Cutting planes from counting electrons and coupling spins: the out-of-plane π and unpaired electrons of NC···F···CH=CH₂ with F 3.51 Å from C2 and 1.37 Å from C4

The reacting complex NC···F···CH=CH₂, with F 3.51 Å from C2 and 1.37 Å from C4, in a straight line. Bond lengths in Å: C2–N 1.14; C4–C5 1.32. We keep 7 electrons in 6 localized ROHF/6-31G orbitals of the doublet, and freeze the other 30. Filled in the mean field: 1 = p(F), 2 = π(C4–C5), 3 = π(C2–N). Half filled: 4 = sp(C2). Empty: 5 = π*(C4–C5), 6 = π*(C2–N).

H = Σ h_pq E_pq + ½ Σ (pq|rs)(E_pq E_rs − δ_qr E_ps), where E_pq = a_p†a_q + b_p†b_q, and a and b annihilate up and down electrons. Our bounds are for this finite model, defined by these rounded integrals, with h_pq = h_qp, (pq|rs) = (qp|rs) = (rs|pq) and all others zero. All energies are in millihartree.
h11 = −2504, h22 = −1711, h33 = −1892, h44 = −2031, h55 = −1445, h66 = −1537, h12 = −89, h15 = 91, h16 = 2, h25 = −149, h36 = −110
(11|11) = 883, (11|22) = 274, (11|33) = 127, (11|44) = 165, (11|55) = 305, (11|66) = 133, (22|22) = 459, (22|33) = 89, (22|44) = 106, (22|55) = 468, (22|66) = 92, (33|33) = 527, (33|44) = 433, (33|55) = 91, (33|66) = 530, (44|44) = 656, (44|55) = 108, (44|66) = 479, (55|55) = 499, (55|66) = 93, (66|66) = 556
(12|12) = 4, (15|15) = 24, (25|25) = 141, (34|34) = 27, (36|36) = 162, (46|46) = 46
(11|12) = 5, (11|15) = −104, (11|16) = −2, (11|25) = 63, (11|36) = 18, (22|15) = 27, (22|25) = 4, (22|36) = 9, (33|12) = 1, (33|15) = −6, (33|25) = 6, (33|36) = −39, (44|12) = 1, (44|15) = −9, (44|25) = 9, (44|36) = 110, (55|12) = 1, (55|15) = 26, (55|25) = 9, (55|36) = 9, (66|12) = 1, (66|15) = −6, (66|25) = 6, (66|36) = −23
(12|15) = 1, (12|25) = 20, (15|25) = −7, (15|36) = −1, (25|36) = 1, (34|46) = 31

How far can a lower bound on the energy E of the lowest doublet be raised by linear inequalities that can be derived by hand, with no new matrix conditions? The variational 2-RDM (two-electron reduced density matrix) lower bound, or bootstrap, is a semidefinite program. Its unknowns are the one- and two-body moments (expectation values), and it minimizes ⟨H⟩ under conditions that the true state meets. The moments that it finds, the minimizer, need not be those of any state. They can be taken real, and averaged over spin rotations and the changes of orbitals' signs that leave H unchanged. For an open shell, averaging over rotations makes the program smaller but the bound weaker. We start with the sum rules ⟨N⟩ = 7, ⟨E_pq N⟩ = 7⟨E_pq⟩ and ⟨S²⟩ = ¾, and with ⟨O†O⟩ ≥ 0 for every O that removes two electrons (the P condition), adds two (Q) or moves one (G). At each step we try several further conditions, and keep the cheapest that gains at least half as much as the best.

For orbital 1, say, α1 = a1†a1, β1 = b1†b1, α1′ = 1 − α1, n1 = E11, m1 = 2 − n1, q1 = n1 − 1, S1 is its spin, and z1, s1 and d1 project on zero, single and double occupation. A configuration lists the number of electrons in each orbital. The upper bound comes from a truncated configuration-interaction (CI) trial state, here CI in the configurations 222100, 202120, 220102, 221101, 200122, 112120, 201121 and 022120, at −9108.166. Its main configurations, with their weights rounded down, are 222100 91.0%, 202120 3.8%, 220102 3.2%, 221101 1.4%, 200122 0.13%, 112120 0.09%. We build several such states with the help of full CI, which is affordable here, and pick one with a small error. Full CI also guides the search, by showing how much is left to gain. Numbers are computed in floating point unless they are called proved. Proved bounds are rounded outwards. Unproved energies and gains can be off by 1 in their last digit, as we round them so that they add up. Working uses the printed numbers, an expectation value given without working uses the unrounded moments, and a 0 may be a small number rounded.

Step 1. P, Q and G give −9111.370, which leaves a gap of 3.204. We show a few of the moments, rounded, in units of 10⁻⁴. We mostly pick ones that differ a lot from the trial state's, or that a test below depends on.
moment | meaning | trial state | minimizer
z3 | π(C2–N) empty | 339 | 414
m3n5 | holes in π(C2–N) times electrons in π*(C4–C5) | 67 | 1683
m3n6 | holes in π(C2–N) times electrons in π*(C2–N) | 1507 | 1802
n5n6 | electrons in π*(C4–C5) times electrons in π*(C2–N) | 67 | 1649
q4n6 | excess electrons in sp(C2) times electrons in π*(C2–N) | 0 | −67
E63² | a pair from π(C2–N) to π*(C2–N) | −3587 | −3836
E64² | a pair from sp(C2) to π*(C2–N) | 0 | −139
Against the trial state, the minimizer changes the terms of H that move no electrons by +5.89. Among the others, it saves most on moving a pair from π(C2–N) to π*(C2–N) (−4.02), then an electron from π(C2–N) to π*(C2–N) (−3.64).

To find the numbered tests, we scan thousands of simple inequalities at the minimizer, and pick a few that it breaks, favouring short ones with a large estimated gain. For contrast, we sometimes add one that it meets.

(1) An orbital that is empty or doubly occupied acts as a spin ½ (Anderson's pseudospin), which adding a pair flips. W = ¼[(n4 − 1)(n6 − 1) + (E46² + E64²)] is a product of the pseudospins of sp(C2) and π*(C2–N). It is ¼ or −¾ if neither is singly occupied, and otherwise 0. So W ≥ −¾(1 − s4).
⟨¾(1 − s4) + W⟩ = ⟨¾ − ¼ q4 − ¾ s4 + ¼ q4n6 + ½ E64²⟩ = 7500 − ¼(66) − ¾(9925) + ¼(−67) + ½(−139) = −46.5, which is impossible. The trial state gives 0.

(2) Let F be the part of H on π*(C4–C5) and π*(C2–N), with the mean field of electrons outside (2 in orbital 1, 2 in orbital 2, 2 in orbital 3, 1 in orbital 4), which makes h55 = 226, h66 = 267 and h56 = 0.
Diagonalizing it for each number of electrons and spin that can occur there, and rounding down to eighths, shows that F is at least: (0, 0) 0, (1, ½) 226, (2, 0) 586, (2, 1) 586, (3, ½) 1404, (4, 0) 2413.
With X = n5 + n6, it follows that F ≥ L = −17 X + 155 X². This is a subsystem constraint.
As plain numbers, the minimizer has ⟨F⟩ = 105.79, ⟨X⟩ = 0.1771 and ⟨X²⟩ = 0.6834, so ⟨F − L⟩ = 105.79 + 17(0.1771) − 155(0.6834) ≈ 2.87, so it holds. The trial state gives 32.91.

(3) X = m3 − n6, or 2 less the electrons in π(C2–N) and π*(C2–N), takes integer values, so X² ≥ X.
⟨X⟩ = ⟨m3 − n6⟩ = 972 − 918 = 54
⟨X²⟩ = ⟨m3 + n6 + 2 z3 + 2 d6 − 2 m3n6⟩ = 972 + 918 + 2(414) + 2(457) − 2(1802) = 28
⟨½X(X − 1)⟩ = ½(28) − ½(54) = −13, which is impossible. The trial state gives 0.

(4) X = α3′ + β3′ − α6 takes integer values, so X(X − 1) ≥ 0.
⟨½X(X − 1)⟩ = ⟨α6 + α3′β3′ − α3′α6 − β3′α6⟩ = 459 + 414 − 448 − 452 = −27, which is impossible. The trial state gives 0.

A condition's cost is its number of Lagrange multipliers: one for an equation or inequality, and r(r + 1)/2 for each spin block with r rows, which makes 2034 for P, Q and G. Its gain is the rise in the bound when we add it and solve again.
condition | cost | gain
(1) alone | 1 | 0.220
(3) alone | 1 | 0.058
(4) alone | 1 | 0.158
(1), (3) and (4) | 3 | 0.234
(3) for every choice of orbitals | 15 | 0.058
(1) for every choice of orbitals | 30 | 0.220
(4) for every choice of orbitals | 30 | 0.170
We keep (1) alone, and the gap falls to 2.984.

Step 2.
moment | meaning | trial state | minimizer
m3n5 | holes in π(C2–N) times electrons in π*(C4–C5) | 67 | 1685
n5n6 | electrons in π*(C4–C5) times electrons in π*(C2–N) | 67 | 1680
S2·S4 | spin correlation of π(C4–C5) and sp(C2) | 0 | −110
S4·S6 | spin correlation of sp(C2) and π*(C2–N) | −64 | 46
E63² | a pair from π(C2–N) to π*(C2–N) | −3587 | −3849

(5) Let T = S2 + S4 + S5, the spin of π(C4–C5), sp(C2) and π*(C4–C5), and X = s4 − s2 − s5. If just 4 is singly occupied, X = 1 and a spin is left over, so T² ≥ ¾. Otherwise X ≤ 0. So T² ≥ ¾X.
⟨T² − ¾X⟩ = ⟨(3/2) s2 + (3/2) s5 + 2 S2·S4 + 2 S2·S5 + 2 S4·S5⟩ = (3/2)(19) + (3/2)(0) + 2(−110) + 2(0) + 2(−17) = −225.5, which is impossible. The trial state gives 14.5.

(6) The spin of π(C4–C5) can't pair fully with sp(C2) and π*(C2–N) at once. They have spin j ≤ 1, and its product with a spin ½ is at least −(j + 1)/2. So S2·(S4 + S6) ≥ −s2.
⟨s2 + S2·S4 + S2·S6⟩ = 19 + (−110) + (−16) = −107, which is impossible. The trial state gives 9.6.

(7) The spin of sp(C2) can couple to π*(C2–N) only while that holds one electron, and S4·S6 is −¾ in a singlet and ¼ in a triplet. So S4·S6 ≤ ¼ s6.
⟨¼ s6 − S4·S6⟩ = ¼(87) − 46 = −24.25, which is impossible. The trial state gives 101. Mixing in 24.25/125.25 ≈ 19% of the trial state would repair it, so alone it can close at most that much of the gap.

condition | cost | gain
(5) alone | 1 | 0.041
(6) alone | 1 | 0.023
(7) alone | 1 | 0.024
(4) alone | 1 | 0.007
(5), (6) and (7) | 3 | 0.045
(7) for every choice of orbitals | 30 | 0.029
(4) for every choice of orbitals | 30 | 0.007
(5) for every choice of orbitals | 60 | 0.045
(6) for every choice of orbitals | 60 | 0.066
The last addition has cut the gain of (4) from 0.158 to 0.007. We keep (5) alone, and the gap falls to 2.943.

Step 3. The unit is now 10⁻⁵.
moment | meaning | trial state | minimizer
m2m3 | holes in π(C4–C5) times holes in π(C2–N) | 669 | 16431
m3n6 | holes in π(C2–N) times electrons in π*(C2–N) | 15067 | 17684
n5n6 | electrons in π*(C4–C5) times electrons in π*(C2–N) | 669 | 16589
S2·S3 | spin correlation of π(C4–C5) and π(C2–N) | 0 | −307
E63² | a pair from π(C2–N) to π*(C2–N) | −35874 | −38126

(8) X = α4 + α6 + β6 − α3′ − β3′ takes integer values, so X(X − 1) ≥ 0.
⟨½X(X − 1)⟩ = ⟨α3′ + β3′ + α3′β3′ − α3′α4 − β3′α4 − α3′α6 − β3′α6 − α3′β6 − β3′β6 + α4α6 + α4β6 + α6β6⟩ = 4919 + 4919 + 4136 − 2677 − 2621 − 4380 − 4462 − 4462 − 4380 + 2387 + 2242 + 4271 = −108, which is impossible. The trial state gives 0.

(9) X = q4 + n6 − m3, the electrons in π(C2–N), sp(C2) and π*(C2–N) less 3, takes integer values, so X² ≥ X.
⟨X⟩ = ⟨q4 + n6 − m3⟩ = 857 + 9173 − 9838 = 192
⟨X²⟩ = ⟨1 + m3 + n6 + 2 z3 − s4 + 2 d6 − 2 m3q4 − 2 m3n6 + 2 q4n6⟩ = 100000 + 9838 + 9173 + 2(4136) − 99016 + 2(4271) − 2(757) − 2(17684) + 2(86) = 99
⟨½X(X − 1)⟩ = ½(99) − ½(192) = −46.5, which is impossible. The trial state gives 0.

(10) The spin of π(C4–C5) can't pair fully with π(C2–N) and π*(C2–N) at once. They have spin j ≤ 1. So S2·(S3 + S6) ≥ −s2.
⟨s2 + S2·S3 + S2·S6⟩ = 283 + (−307) + (−165) = −189, which is impossible. The trial state gives 96. So alone it can close at most 189/285 ≈ 66% of the gap.

A triangle inequality says that the probabilities of an occupation pattern on three spin orbitals and of its opposite have a nonnegative sum.
condition | cost | gain
(8) alone | 1 | 0.240
(9) alone | 1 | 0.029
(10) alone | 1 | 0.014
(8), (9) and (10) | 3 | 0.317
(9) for every choice of orbitals | 20 | 0.098
(7) for every choice of orbitals | 30 | 0.006
(8) for every choice of orbitals | 60 | 0.241
(10) for every choice of orbitals | 60 | 0.025
(6) for every choice of orbitals | 60 | 0.025
all triangle inequalities | 440 | 0.153
We keep (8) alone, and the gap falls to 2.703.

Step 4.
moment | meaning | trial state | minimizer
m2n5 | holes in π(C4–C5) times electrons in π*(C4–C5) | 16545 | 16822
m2n6 | holes in π(C4–C5) times electrons in π*(C2–N) | 669 | 16315
n5n6 | electrons in π*(C4–C5) times electrons in π*(C2–N) | 669 | 16499
S2·S3 | spin correlation of π(C4–C5) and π(C2–N) | 0 | −243
E63² | a pair from π(C2–N) to π*(C2–N) | −35874 | −38031
Against the trial state, the minimizer changes the terms of H that move no electrons by +4.88. Among the others, it saves most on moving a pair from π(C2–N) to π*(C2–N) (−3.49), then an electron from π(C2–N) to π*(C2–N) (−3.01).

(11) W = 2 S2·S3 + S2·S6 vanishes unless π(C4–C5) has an unpaired electron. If only orbital 3 has one too, W ≥ −3/2, and if only 6 has, W ≥ −¾. If both have, W is ¾ in the quartet and −¾ ± ½√3 in the doublets. So, rounding down, W ≥ −(13/8) s2.
⟨(13/8) s2 + 2 S2·S3 + S2·S6⟩ = (13/8)(262) + 2(−243) + (−174) ≈ −234, which is impossible. The trial state gives 157. So alone it can close at most 234/391 ≈ 60% of the gap.

(12) The spin of π(C4–C5) can't pair fully with p(F), π(C2–N), π*(C4–C5) and π*(C2–N) at once. They have spin j ≤ 2. So S2·(S1 + S3 + S5 + S6) ≥ −(3/2) s2.
⟨(3/2) s2 + S1·S2 + S2·S3 + S2·S5 + S2·S6⟩ = (3/2)(262) + (−83) + (−243) + 0 + (−174) = −107, which is impossible. The trial state gives 72. So alone it can close at most 107/179 ≈ 60% of the gap.

(13) X = α1′ + α2′ − β5 takes integer values, so X(X − 1) ≥ 0.
⟨½X(X − 1)⟩ = ⟨β5 + α1′α2′ − α1′β5 − α2′β5⟩ = 4272 + 2 − 84 − 4206 = −16, which is impossible. The trial state gives 0.

condition | cost | gain
(11) alone | 1 | 0.013
(12) alone | 1 | 0.012
(13) alone | 1 | 0.044
(9) for every choice of orbitals | 20 | 0.073
(13) for every choice of orbitals | 60 | 0.047
(11) for every choice of orbitals | 120 | 0.038
all triangle inequalities | 440 | 0.067
We keep (13) alone, and the gap falls to 2.659.

Step 5. The unit is now 10⁻⁴.
moment | meaning | trial state | minimizer
m2n6 | holes in π(C4–C5) times electrons in π*(C2–N) | 67 | 1627
n5n6 | electrons in π*(C4–C5) times electrons in π*(C2–N) | 67 | 1638
S2·S3 | spin correlation of π(C4–C5) and π(C2–N) | 0 | −19
S2·S4 | spin correlation of π(C4–C5) and sp(C2) | 0 | −75
E63² | a pair from π(C2–N) to π*(C2–N) | −3587 | −3800

(14) Let T = S2 + S5, the spin of π(C4–C5) and π*(C4–C5), and R = S − T. They must couple to spin ½, so T·S = ½(S² + T² − R²) is 0 if T² = 0, and otherwise has these ranges: T² = ¾, −¼ to ¾; T² = 2, −½ to 1. So T² + 3 T·S ≥ 0.
⟨T²⟩ = ⟨¾ s2 + ¾ s5 + 2 S2·S5⟩ = ¾(21) + ¾(3) + 2(1) = 20
⟨T·R⟩ = ⟨S1·S2 + S2·S3 + S2·S4 + S2·S6 + S1·S5 + S3·S5 + S4·S5 + S5·S6⟩ = −8 + (−19) + (−75) + (−12) + (−1) + (−4) + 57 + (−4) = −66
With T·S = T² + T·R, ⟨T² + 3 T·S⟩ = ⟨4 T² + 3 T·R⟩ = 4(20) + 3(−66) = −118, which is impossible. The trial state gives 7.2.

(15) W = 3 S2·S3 + S2·S4 vanishes unless π(C4–C5) has an unpaired electron. If only orbital 3 has one too, W ≥ −9/4, and if only 4 has, W ≥ −¾. If both have, W is 1 in the quartet and −1 ± ½√7 in the doublets. So, rounding down, W ≥ −(19/8) s2.
⟨(19/8) s2 + 3 S2·S3 + S2·S4⟩ = (19/8)(21) + 3(−19) + (−75) ≈ −82, which is impossible. The trial state gives 22.9. So alone it can close at most 82/104.9 ≈ 78% of the gap.

(16) X = α4 + α5 − α1′ − α2′ takes integer values, so X(X − 1) ≥ 0.
⟨½X(X − 1)⟩ = ⟨α1′ + α2′ + α1′α2′ − α1′α4 − α1′α5 − α2′α4 − α2′α5 + α4α5⟩ = 9 + 424 + 1 − 8 − 9 − 220 − 421 + 215 = −9, which is impossible. The trial state gives 0.

condition | cost | gain
(14) alone | 1 | 0.080
(15) alone | 1 | 0.005
(16) alone | 1 | 0.051
(14) for every choice of orbitals | 15 | 0.102
(9) for every choice of orbitals | 20 | 0.030
(15) for every choice of orbitals | 120 | 0.027
all triangle inequalities | 440 | 0.023
We keep (14) alone, and the gap falls to 2.579.

Erdahl's T1 condition is ⟨O†O + OO†⟩ ≥ 0 for any sum O of products of three annihilators. The three-body terms cancel. T2 is like T1, but for products of a creator followed by two annihilators. T2′ extends T2 by letting each of its two squares add its own single annihilators, on any of the same orbitals, to O.
These five additions cost 5, and close 20% of the gap. Leaving out each addition in turn would lose 0.360, 0.000, 0.290, 0.044 and 0.080. So (5) could now be dropped. For comparison, P, Q and G would leave 0.193 with all of T1 at a cost of 2695, or 0.115 with all of T2′ at a cost of 30201. On top of all of T2′, our inequalities would add next to nothing.

For the member of the multiplet with Sz = S, which S₊ annihilates, instead of the average over rotations, P, Q and G alone would cost 5772 and leave an energy gap of 0.271.

For the conditions that we kept, the Lagrange multipliers write H as a constant plus terms with nonnegative expectation values (a sum-of-squares certificate, too long to print). Rounding them and the trial state, checking in exact arithmetic and rounding the result outwards proves −9110.746 ≤ E ≤ −9108.166.
Evaluating the certificate in the trial state shows where the remaining gap is, rounded so as to add up: 0.882 in P, 0.149 in Q, 1.542 in G and 0.006 in (14). The other conditions have under 0.001 each. Full CI gives −9108.281, so 0.115 of the gap is the trial state's own error.